Enclosing the natural occupation numbers of 2,2,2-trifluoroethanol

2,2,2-Trifluoroethanol, C₂H₃F₃O, has the SMILES OCC(F)(F)F, whose order numbers its heavy atoms. The conformer taken has these (x, y, z) in Å: O1 (0.06, −0.53, −1.54), C2 (0.17, 0.45, −0.53), C3 (0.04, −0.14, 0.86), F4 (0.08, 0.83, 1.80), F5 (1.02, −1.02, 1.13), F6 (−1.14, −0.80, 0.98), H on O1 (−0.81, −0.95, −1.45), H on C2 (−0.59, 1.25, −0.62), H on C2 (1.16, 0.91, −0.63). Ĥ is the Coulomb Hamiltonian of 8 electrons (42 more are frozen) in 7 orbitals: 22a² 23a² 24a² 25a² of Hartree–Fock (RHF) in cc-pVDZ, and the span of their 3 most occupied MP2 natural virtuals. Its rounded integrals define a finite-basis problem, not the continuum one. Energies are in mEh, with totals counted from E(RHF) = −450.690 Eh. The Fock levels are 22a −623 (37% on O1), 23a −618 (29% on O1), 24a −536 (43% on O1), 25a −485 (67% on O1), 26a 612, 27a 826 and 28a 980. Percentages are uncertified weights of orbitals on atoms and, below, of vectors in excitations i → a of the RHF determinant (only the largest are listed).

ψ is the lowest of 490 ¹A states (in C₁), and n₁ ≥ … ≥ n₇ are the eigenvalues of its spin-summed one-electron density matrix. Given sharp floors L under its energy and β under the next level, bound them from the energies E and occupations of trial states φ: configuration interaction truncated by excitation rank. Bounds are rounded outwards. Widths are taken from the printed bounds; other table entries, intermediate steps and diagnostics use unrounded values.

As an exception, sums of occupations come from their rounded bounds. The margin (±) from Weyl's inequality is rounded up.

The second ¹A level (84% 25a → 26a), rounded down, is β = 682. A verified Cholesky factorization of Ĥ − β plus a rank-one term proves that only ψ lies below it (this step needs the whole matrix, and is not timed below). A converged Temple bound gives L ≈ −40.523. By Eckart, the angle between φ and ψ has sin²θ ≤ (E − L)/(β − L). Half of any orbital's occupation is a probability, sin²α, and no measurement separates two states by more than their angle, so α moves by at most θ. By min–max this holds for each n_k.

CISD lies 0.52589 above L, so θ ≤ arcsin √(0.52589/722.523) ≈ 0.02699. Its n₅ = 0.0146 has α = 0.0856, so ψ's lies between 2 sin²(0.0856 − θ) and 2 sin²(0.0856 + θ), in [0.006, 0.026]. Its n₄ = 1.9859 has α = 1.4867, so ψ's lies between 2 sin²(1.4867 − θ) and 2 sin²(1.4867 + θ), in [1.975, 1.994]. Weyl's inequality with the trace distance gives only n₅ = 0.0146 ± 0.0540, which does not even prove it positive. The last column divides by the uncertified true n₅ = 0.0152.
φ | dimension | ms to find φ | E − L | θ ≤ | true θ (uncertified) | n₄ of φ | of ψ | n₅ of φ | of ψ | width/n₅
RHF | 1 | <0.1 | 40.5 | 0.240 | 0.13 | 2 | [1.887, 2] | 0 | [0, 0.113] | 7.4
CISD | 91 | 0.5 | 0.526 | 0.0270 | 0.012 | 1.9859 | [1.975, 1.994] | 0.0146 | [0.006, 0.026] | 1.3
CISDT | 255 | 2 | 0.448 | 0.0250 | 0.011 | 1.9858 | [1.976, 1.993] | 0.0147 | [0.007, 0.025] | 1.2
CISDTQ | 420 | 7 | 0.00243 | 0.00184 | 0.00065 | 1.9854 | [1.9847, 1.9861] | 0.0152 | [0.0145, 0.0159] | 0.092
CISDTQ5 | 480 | 10 | 0.00111 | 0.00125 | 0.00043 | 1.9854 | [1.98495, 1.98581] | 0.0152 | [0.01473, 0.01560] | 0.057

With CISDTQ5's θ ≤ 0.00125:
occupation | φ's natural orbital | in φ | α | in ψ
n₁ | 75% 23a | 1.9997 | 1.5591 | [1.99966, 1.99979]
n₂ | 69% 24a | 1.9920 | 1.5076 | [1.99171, 1.99235]
n₃ | 77% 25a | 1.9871 | 1.4905 | [1.98672, 1.98752]
n₄ | 72% 22a | 1.9854 | 1.4852 | [1.98495, 1.98581]
n₅ | 70% 27a | 0.0152 | 0.0872 | [0.01473, 0.01560]
n₆ | 99% 28a | 0.0128 | 0.0802 | [0.01244, 0.01325]
n₇ | 70% 26a | 0.0077 | 0.0622 | [0.00742, 0.00805]

The weak occupations, from n₅ on, add up to [0.0345, 0.0369], while 8 less the others gives [0.0345, 0.0370]. Provably none lies between 0.02 and 1.98, a common rule for choosing active orbitals. Lowering L by 0.1 would widen n₅ to [0.0113, 0.0196], by 1 to [0.004, 0.031] and by 10 to [0, 0.083].

Varying C2–C3 (moving its two sides rigidly), with new orbitals, CISDTQ5 gives:
C2–C3 | E − L | β − L | θ ≤ | n₄ of φ | of ψ | n₅ of φ | of ψ
1.30 Å | 0.00106 | 729 | 0.00121 | 1.9865 (23a) | [1.98613, 1.98693] | 0.0141 (27a) | [0.01373, 0.01454]
1.52 Å | 0.00111 | 723 | 0.00125 | 1.9854 (22a) | [1.98495, 1.98581] | 0.0152 (27a) | [0.01473, 0.01560]
1.80 Å | 0.00215 | 534 | 0.00201 | 1.9786 (25a) | [1.9777, 1.9795] | 0.0232 (26a) | [0.0223, 0.0242]
2.10 Å | 0.00552 | 395 | 0.00374 | 1.9413 (25a) | [1.9387, 1.9439] | 0.0622 (26a) | [0.0596, 0.0649]
2.40 Å | 0.00489 | 335 | 0.00383 | 1.8691 (25a) | [1.8652, 1.8729] | 0.1332 (26a) | [0.1293, 0.1371]

So n₅ rises at each step from 1.30 Å to 2.40 Å.